Free energy of a spin-1/2 Heisenberg cluster on the cuboctahedron

Quantum spins a, b, c, d, e, f, g, h, i, j, k, l of size 1/2 have H = ΣJ S·S′ = a·b + a·d + b·c + c·j + d·e + d·g + e·j + e·l + f·g + g·l + h·i + h·k + i·j + k·l − (a·c + a·e + b·f + b·h + c·i + d·f + f·h + g·k + i·k + j·l). With ħ and Boltzmann's constant 1, bound F = −T ln Z at T = 1.

Bounds are rounded outwards (lower ones down, upper ones up), and the gaps between them come from the printed numbers.

There are 2¹² = 4096 states. With X = S(S + 1) = 3/4, the means mₙ of Hⁿ over them are m₁ = 0, m₂ = ΣJ²XX′/3 = (14×(3/4)² + 10×(3/4)²)/3 = 9/2 and, with eight triangles, abc, ade, bfh, cij, dfg, ejl, gkl and hik, m₃ = (2/3)ΣΠ(JX) − ΣJ³XX′/6 = (2/3)(−8×27/64) − (9/4)/6 = −21/8. Exact integer traces give the next ones as 111/2, −1665/16, 71667/64, −513387/128.

Adding angular momenta, b·(a + c) ≥ −1, −c·(a + i) ≥ −1/2, d·(a + e + g) ≥ −5/4, −a·e ≥ −1/4, −f·(b + d + h) ≥ −3/4, −b·h ≥ −1/4, j·(c + e + i) ≥ −5/4, l·(e + k) ≥ −1, g·(f + l) ≥ −1, −k·(g + i) ≥ −1/2, h·(i + k) ≥ −1 and −j·l ≥ −1/4, so H ≥ −9. Likewise b·(a + c) ≤ 1/2, −c·(a + i) ≤ 1, d·(a + e + g) ≤ 3/4, −a·e ≤ 3/4, −(b·f + b·h + f·h) ≤ 3/4, j·(c + e + i) ≤ 3/4, −d·f ≤ 3/4, l·(e + k) ≤ 1/2, g·(f + l) ≤ 1/2, −k·(g + i) ≤ 1, h·(i + k) ≤ 1/2 and −j·l ≤ 3/4, so H ≤ 17/2.

Z/4096 is the mean over the spectrum of φ(x) = exp(−x), whose derivatives alternate in sign. A Gauss, Radau or Lobatto rule replaces the spectrum by a few weighted nodes with the same first K moments. It fixes none, one or both of those two ends as nodes, and the others are the roots of an orthogonal polynomial. By Hermite's remainder it overestimates Z if it has a node at −9, and otherwise underestimates it.
K = 2: Radau gives (1/19) φ(−9) + (18/19) φ(1/2) ≈ 426.5 + 0.6, so F ≥ −14.375.
   Radau gives (289/307) φ(−9/17) + (18/307) φ(17/2) ≈ 1.598 + 1×10⁻⁵, so F ≤ −8.786.
K = 3: Lobatto gives 0.02884 φ(−9) + 0.9412 φ(1/192) + 0.02996 φ(17/2) ≈ 233.7 + 0.9 + 6×10⁻⁶, so F ≥ −13.776.
   Gauss, from the roots of 12x² + 7x − 54, gives 0.4319 φ((−7 − √2641)/24) + 0.5681 φ((−7 + √2641)/24) ≈ 4.920 + 0.089, so F ≤ −9.929.
K = 4: Radau, from the roots of 2280x² − 828x − 9181, gives 0.005898 φ(−9) + 0.5287 φ(−1.833) + 0.4654 φ(2.196) ≈ 47.79 + 3.31 + 0.05, so F ≥ −12.253.
   Radau, from the roots of 6980x² + 10186x − 28173, gives 0.33886 φ(−2.867) + 0.65539 φ(1.408) + 0.0057525 φ(17/2) ≈ 5.959 + 0.160 + 1×10⁻⁶, so F ≤ −10.129.
K = 5: Lobatto, from the roots of 594044x² + 258070x − 2394537, gives 0.0036427 φ(−9) + 0.4412 φ(−2.237) + 0.55238 φ(1.802) + 0.0028223 φ(17/2) ≈ 29.52 + 4.13 + 0.09 + 6×10⁻⁷, so F ≥ −11.837.
   Gauss, from the roots of 8632x³ + 15328x² − 97520x − 46317, gives 0.122923 φ(−4.17425) + 0.6018 φ(−0.4511) + 0.2753 φ(2.850) ≈ 7.989 + 0.945 + 0.016, so F ≤ −10.509.
K = 6: Radau, from the roots of x³ + 0.383511x² − 10.7919x + 0.240345, gives 0.0010971 φ(−9) + 0.192357 φ(−3.49289) + 0.58997 φ(0.02229) + 0.21658 φ(3.087) ≈ 8.89 + 6.32 + 0.58 + 0.01, so F ≥ −11.078.
   Radau, from the roots of x³ + 2.8592x² − 9.7164x − 9.7388, gives 0.089128 φ(−4.5296) + 0.5625 φ(−0.8523) + 0.3477 φ(2.523) + 0.0006898 φ(17/2) ≈ 8.264 + 1.319 + 0.028 + 1×10⁻⁷, so F ≤ −10.580.

Twenty traces took 39 s. Gaps are relative to −T ln 4096 − F, which is 2.42 at the last row's midpoint, and some odd K are skipped.
K | F ≥ | F ≤ | gap
6 | −11.078 | −10.580 | 21%
7 | −10.942 | −10.691 | 10%
8 | −10.782 | −10.709 | 3.0%
9 | −10.761 | −10.731 | 1.2%
10 | −10.7419 | −10.7347 | 0.30%
12 | −10.73796 | −10.73749 | 0.019%
14 | −10.737694 | −10.737671 | 0.00095%
16 | −10.73768165 | −10.73768082 | 3.4×10⁻⁵%
For the lower bound at K = 6, the bond-by-bond floor −13 gives −12.244, and the floor −7.85 from a certified diagonalization gives −10.913.

The susceptibility has χT = tr M²e^(−H/T)/Z, with M = ΣSᶻ. The same rules bound that trace, on the spectrum weighted by M², and it is divided by the opposite bound on Z. The mean of M² over all states is ΣX/3 = 3, that of M²H is (2/9)ΣJXX′ = 1/2, and higher powers of H give 45/4, −1, 1809/16, −7633/64. With K = 12:
T | F ≥ | F ≤ | χT ≥ | χT ≤
4 | −33.858 | −33.857 | 2.806 | 2.807
2 | −17.838 | −17.837 | 2.497 | 2.498
1 | −10.738 | −10.737 | 1.747 | 1.749
1/2 | −8.53 | −8.42 | 0.63 | 0.95
1/4 | −8.55 | −7.80 | 0.01 | 13.09